Certifying the spin gap of a C₁₂H₁₂ anion with one octagon in the Hubbard model

The neutral parent is C₁₂H₁₂, with the SMILES C=CC(=C)C1=CC=CC=CC=C1. Its 12 carbons, numbered in that order, have one π orbital each, and the 12 bonds are 1–2–3–4, 5–6–…–12, 3–5 and 5–12. The Hamiltonian is H = −t Σ hᵢⱼ + U Σ nᵢ↑nᵢ↓, where hᵢⱼ = Σσ (c†ᵢσ cⱼσ + h.c.) hops along a bond. Here t = 1 and U = 1.5, so energies are in units of t.

For 13 π electrons in this finite lattice model, E(S) is the lowest energy with total spin S. Which spin lies lowest, and by how much?

Bounds are rounded outwards (lower ones down, upper ones up). Gaps and percentages come from the rounded numbers.

The Hückel levels are ±2.1968, ±1.7755, ±1.4142, ±1.2706, ±0.6381 and 0 (twice), so 13 free electrons leave an open shell, with three in the two orbitals at 0. That level is spanned by |4⟩ − |5⟩ + |7⟩ − |9⟩ + |11⟩ and |6⟩ − |8⟩ + |10⟩ − |12⟩, which share no atom. The table has the first four of the six possible spins.

S | multiplets | free electrons | E(S) ≤ (Lanczos vector)
1/2 | 339,768 | −14.59 | −9.859
3/2 | 283,140 | −13.95 | −9.351
5/2 | 94,380 | −12.04 | −8.003
7/2 | 13,728 | −9.36 | −5.922

The trial states suggest Δ = E(3/2) − E(1/2) ≈ 0.508, but a positive lower bound on Δ needs a lower bound on E(3/2) above −9.859. We minimize ⟨H⟩ over moments for which ⟨A†B⟩ is a positive semidefinite matrix, and verify the dual solution in interval arithmetic. The sector enters as ⟨A†Z⟩ = 0 for Z = Σnᵢ − 13 and the total Sᶻ − S and S⁺, which annihilate a multiplet's top state. Moments are averaged over the symmetry (6↔12, 7↔11, 8↔10). Rung 0 draws A and B from 1, cᵢσ, nᵢ, nᵢ↑nᵢ↓, cᵢ↑cᵢ↓ and the spins Sᵢ, and each later rung adds a family, all together with adjoints, spin-rotated images and i ↔ j.

rung | added | moments | seconds | E(1/2) ≥ | E(3/2) ≥ | Δ ≥ | Δ ≤
0 | – | 564 and 564 | 1.2 | −13.091 | −12.453 | −2.594 | 3.740
1 | nᵢ↓cᵢ↑ on the 12 atoms | 810 and 810 | 2.1 | −10.391 | −9.768 | 0.091 | 1.040
2 | Sᶻᵢcⱼ↑ + S⁻ᵢcⱼ↓ on the 12 bonds | 1660 and 1660 | 9.2 | −10.129 | −9.549 | 0.310 | 0.778
3 | Sᶻᵢcₖ↑ + S⁻ᵢcₖ↓ on the 14 pairs i, k two bonds apart | 3340 and 3340 | 50 | −10.030 | −9.503 | 0.356 | 0.679
4 | c†ᵢσ cⱼσ′ and cᵢσ cⱼσ′ on the 12 bonds | 4420 and 4420 | 103 | −10.028 | −9.493 | 0.366 | 0.677

Rung 1 is the first to prove Δ > 0, and the last bracket is 61% as wide as the expected gap. For the other spins, rung 1 without the condition on S⁺ gives E(S) ≥ −8.421 for all S ≥ 5/2. So the ground state is a doublet, and these bounds put every other spin at least 0.366 higher. The differences of each rung's two lower bounds, 0.623, 0.580, 0.527 and 0.535 from rung 1 on, are only estimates. At rung 2, a rotation-invariant mixture with only ⟨S²⟩ ≥ 15/4 has 844 moments and gives E(3/2) ≥ −10.189, a loss of 0.640. Keeping Sᶻ = 3/2 but dropping the condition on S⁺ gives −9.549, with no loss at these digits.

Some uncertified moments at rung 4, beside the symmetry-averaged trial states', are:

moment | S = 1/2, optimum | S = 1/2, trial | S = 3/2, optimum | S = 3/2, trial
⟨Sᶻ₁⟩ | 0.009 | 0.002 | 0.172 | 0.172
⟨Sᶻ₂⟩ | 0.002 | −0.001 | 0.028 | 0.018
⟨Sᶻ₃⟩ | −0.001 | 0.003 | 0.048 | 0.046
⟨Sᶻ₄⟩ | 0.066 | −0.0003 | 0.318 | 0.326
⟨Sᶻ₅⟩ | 0.029 | −0.016 | 0.082 | 0.085
⟨Sᶻ₆⟩ | 0.078 | 0.148 | 0.149 | 0.150
⟨Sᶻ₇⟩ | 0.029 | −0.027 | 0.093 | 0.092
⟨Sᶻ₈⟩ | 0.075 | 0.150 | 0.130 | 0.131
⟨h₁₂⟩ | 1.690 | 1.721 | 1.391 | 1.419
⟨h₂₃⟩ | 0.826 | 0.791 | 1.051 | 1.045
⟨h₃₄⟩ | 1.411 | 1.481 | 1.009 | 1.003
⟨h₃₅⟩ | 0.898 | 0.864 | 0.939 | 0.939
⟨h₅₆⟩ | 1.038 | 1.044 | 1.014 | 1.020
⟨h₆₇⟩ | 1.231 | 1.242 | 1.183 | 1.203
⟨h₇₈⟩ | 1.149 | 1.148 | 1.158 | 1.172
⟨h₈₉⟩ | 1.184 | 1.188 | 1.149 | 1.162
electrons per orbital at −1.2706 | 1.973 | 1.965 | 1.969 | 1.969
electrons per orbital at −0.6381 | 1.930 | 1.931 | 1.858 | 1.935
electrons per orbital at 0.0000 | 1.426 | 1.478 | 1.060 | 1.018
electrons per orbital at 0.6381 | 0.150 | 0.088 | 0.920 | 0.995
electrons per orbital at 1.2706 | 0.051 | 0.042 | 0.085 | 0.053

For other values of U the first rungs give these lower bounds on Δ.

U | E(1/2) ≤ | E(3/2) ≤ | difference | rung 1 | rung 2
1 | −11.326 | −10.790 | 0.536 | 0.330 | 0.438
2 | −8.497 | −8.011 | 0.486 | −0.160 | 0.177
4 | −3.954 | −3.554 | 0.400 | −0.954 | −0.289
8 | 2.482 | 2.735 | 0.253 | −1.605 | −0.688
16 | 12.078 | 12.212 | 0.134 | −1.829 | −0.817